Extinction rate of a population with infection, hopping and pair annihilation

Each site of an infinite chain is empty (0) or holds a particle (1). Strings of adjacent sites change as follows:
1 → 0 at rate 1
10 → 11 and 01 → 11 at rate 0.25 each
10 → 01 and 01 → 10 at rate 0.5 each
11 → 00 at rate 1
Bound the gap α above the empty state: the supremum of the rates at which the mean particle number decays exponentially from every finite start.

Bounds are rounded outwards (lower ones down, upper ones up). Percentages come from the printed bounds.

Let [w] count the occurrences of a pattern w, with * for any site, and let a prime denote the expected rate of change. Empty sites can be eliminated, as in [10] = [1] − [11]. Then
[1]′ = −0.5[1] − 2.5[11]
[11]′ = 0.5[1] − 4.5[11] + 1.5[1*1] − 2.5[111]
[1*1]′ = 1.5[11] − 4[1*1] − 2.5[111] + 1.5[1**1] − 1.25[1*11] − 1.25[11*1]
[111]′ = 0.5[11] + 0.5[1*1] − 7[111] + 0.75[1*11] + 0.75[11*1] − 2.5[1111]

Lower bounds. These equations need not close. It is enough to find a combination F, at least a multiple of the particle number, with F′ ≤ −γF in every finite configuration; then α ≥ γ.
- F = [1] has F′ = −0.5[1] − 2.5[11]. On the configurations 1, 11, 101, 111, 1001, 1011, 1101, 1111, −F′/F is 0.50, 1.75, 0.50, 2.17, 0.50, 1.33, 1.33, 2.38. In general −F′ − 0.5F = 2.5[11] ≥ 0, so α ≥ 0.5.
- F = 2[1] − [11] = [1] + [01] has F′ = −1.5[1] − 0.5[11] − 1.5[1*1] + 2.5[111]. On the configurations 1, 11, 101, 111, 1001, 1011, 1101, 1111, −F′/F is 0.75, 1.17, 1.13, 1.13, 0.75, 1.30, 1.30, 1.10. In general −F′ − 0.75F = 0.25[11] + [011] + 1.5[101] ≥ 0, so α ≥ 0.75.
- F = 6[1] − 4[11] − [1*1] + 2[111] = 3[1] + [01] + [001] + [010] has F′ = −5[1] + 2.5[11] − [1*1] − 1.5[111] − 1.5[1**1] + 2.75[1*11] + 2.75[11*1] − 5[1111]. On the configurations 1, 11, 101, 111, 1001, 1011, 1101, 1111, −F′/F is 0.83, 0.94, 1.00, 1.14, 0.96, 0.94, 0.94, 1.32. In general −F′ − 0.83F = 0.02[1] + 0.15[11] + 2.34[111] + 0.67[0011] + 1.25[0101] + 1.5[1001] + 0.58[1010] + [1111] ≥ 0, so α ≥ 0.83.

Upper bounds. Ending the process once its particles span more than 3 sites only speeds the decay. The shapes 1, 11, 101, 111 then have the generator G = [[−1.5,0.5,0,0], [2,−4.5,1,0.5], [2,1,−5,0.5], [2,2,1,−6.5]]. The vector f = (12, 11, 10, 10) has −Gf = (12.5, 10.5, 10, 9) ≤ 1.05f, so α ≤ 1.05. Widths 2, 4, 6, 9, 12 with f optimized give 1.20, 0.952, 0.899, 0.8842, 0.88254 (the last in 5 s).

An F with F′ ≥ −γF likewise gives α ≤ γ. Linear programs over the patterns up to each length, verified in integers, give:
length | α ≥ | α ≤ | seconds
1 | 0.500 | 3.00 | 0.2
2 | 0.763 | 1.65 | 0.2
3 | 0.858 | 1.16 | 0.2
4 | 0.8765 | 0.992 | 0.3
5 | 0.8813 | 0.929 | 0.3
6 | 0.88217 | 0.903 | 0.5
8 | 0.88233 | 0.8869 | 8

So 0.88233 ≤ α ≤ 0.88254, a width of 0.024% of the upper bound. Counts of single sites reach 57% of the upper bound.